Is there a gap in a four-state chain with the moves 02 ↔ 11 ↔ 20, 03 ↔ 12 and 23 ↔ 32?

Each site of an infinite chain has the states |0⟩, |1⟩, |2⟩, |3⟩, and H = Σhᵢ, where hᵢ acts on 2 consecutive sites as P₁ + P₂ + P₃, with orthogonal projectors on
P₁: |02⟩ − |11⟩ + |20⟩
P₂: 2|03⟩ − |12⟩
P₃: |23⟩ − 3|32⟩
Bound Δ, the infimum of the positive spectrum over all finite defects and domain walls between zero-energy states.

All bounds are rounded outwards (lower ones down, upper ones up). The percentage after “at least” comes from the printed bounds, and is rounded down.

The moves conserve the count N(1) + 2N(2) + 3N(3). Up to period 3, the repeating patterns on which no term acts are 0, 2, 3, 01, 13, 001, 013 and 133.

Upper bounds. H maps a finite defect in such patterns only to other shapes and positions of it, and any positive level among these is at least Δ (z is the Bloch phase per step, tried at ±1). A search of hundreds of defects for low levels gave these examples:
- …222 3 222… only hops, in steps of 1. On it 10H = 10 − 3z − 3z⁻¹. At z = 1 this is 2/5.
- …000 2 000… and …000 11 000… form a closed class, which travels in steps of 1. On it 3H = [[2+z+z⁻¹,−1−z⁻¹], [−1−z,1]]. At z = −1 there is 1 zero mode, and the next level is 1/3.
- …3131 1313… belongs to a closed class of 10 shapes, which stays in place. Here there are 2 zero modes, and the next level is at most 0.1192.
- …222 30 222… reaches more than 1000 shapes. Keeping 3, 10, 40, 200, 1000 of them, always adding the narrowest neighbour (widths up to 3, 5, 6, 8, 9), and minimizing ⟨H²⟩/⟨H⟩, which ignores zero modes, gives Δ ≤ 0.542, 0.0965, 0.0360, 0.0259, 0.0254, the last at z = −1.

On 3 sites, h₁+h₂ splits the strings on which it acts into connected classes. Those with the lowest nonzero levels are:
002 011 020 110 200: [[1,−1,1,0,0], [−1,1,−1,0,0], [1,−1,2,−1,1], [0,0,−1,1,−1], [0,0,1,−1,1]]/3, eigenvalues 0 (×3), 2/3, 4/3
021 030 102 111 120 201 (and 1 more with this spectrum): [[5,0,0,−5,0,5], [0,12,0,0,−6,0], [0,0,5,−5,5,0], [−5,0,−5,10,−5,−5], [0,−6,5,−5,8,0], [5,0,0,−5,0,5]]/15, characteristic polynomial x³(x − 1)(45x² − 90x + 37), eigenvalues 0 (×3), (15 − 2√10)/15, 1, (15 + 2√10)/15
023 032 113 122 203 212: [[13,−9,−10,0,10,0], [−9,51,0,−12,0,0], [−10,0,10,0,−10,0], [0,−12,0,6,0,0], [10,0,−10,0,34,−12], [0,0,0,0,−12,6]]/30, characteristic polynomial x²(250x⁴ − 1000x³ + 1245x² − 490x + 43), eigenvalues 0 (×2), 0.122, 0.501, 1.50, 1.88
033 123 132: [[8,−4,0], [−4,3,−3], [0,−3,9]]/10, characteristic polynomial x(50x² − 100x + 49), eigenvalues 0, (10 − √2)/10, (10 + √2)/10
223 232 322 (and 1 more with this spectrum): [[1,−3,0], [−3,10,−3], [0,−3,9]]/10, eigenvalues 0, 7/10, 13/10
230 302 311 320: [[3,0,0,−9], [0,10,−10,10], [0,−10,10,−10], [−9,10,−10,37]]/30, characteristic polynomial x²(10x² − 20x + 7), eigenvalues 0 (×2), (10 − √30)/10, (10 + √30)/10

Lower bounds. Let εₘ be the least nonzero level of m consecutive terms with open ends. Terms more than 1 apart commute, so their products are ≥ 0, and ‖h‖ ≤ 1. Squaring the block and adding its translates, as Knabe did, then gives Δ ≥ (mεₘ − 1)/(m − 1), which no length below makes positive. A semidefinite program also looks for a γ for which H² − γH splits into positive m-term pieces and positive distant products, so Δ ≥ γ.
m | largest matrix | εₘ ≥ | in the class of | unknowns in the program | γ | seconds
2 | 6 | 0.1219 | 023 | 3 | fails (≈ −0.41) | 0.03
3 | 28 | 0.0752 | 0213 | 41 | fails (≈ −0.086) | 0.1
4 | 85 | 0.0477 | 00233 | 585 | fails (≈ −0.027) | 0.8

So Δ ≤ 0.0254, and none of these lower bounds is positive. The level ε₄ exceeds Δ by at least 87%.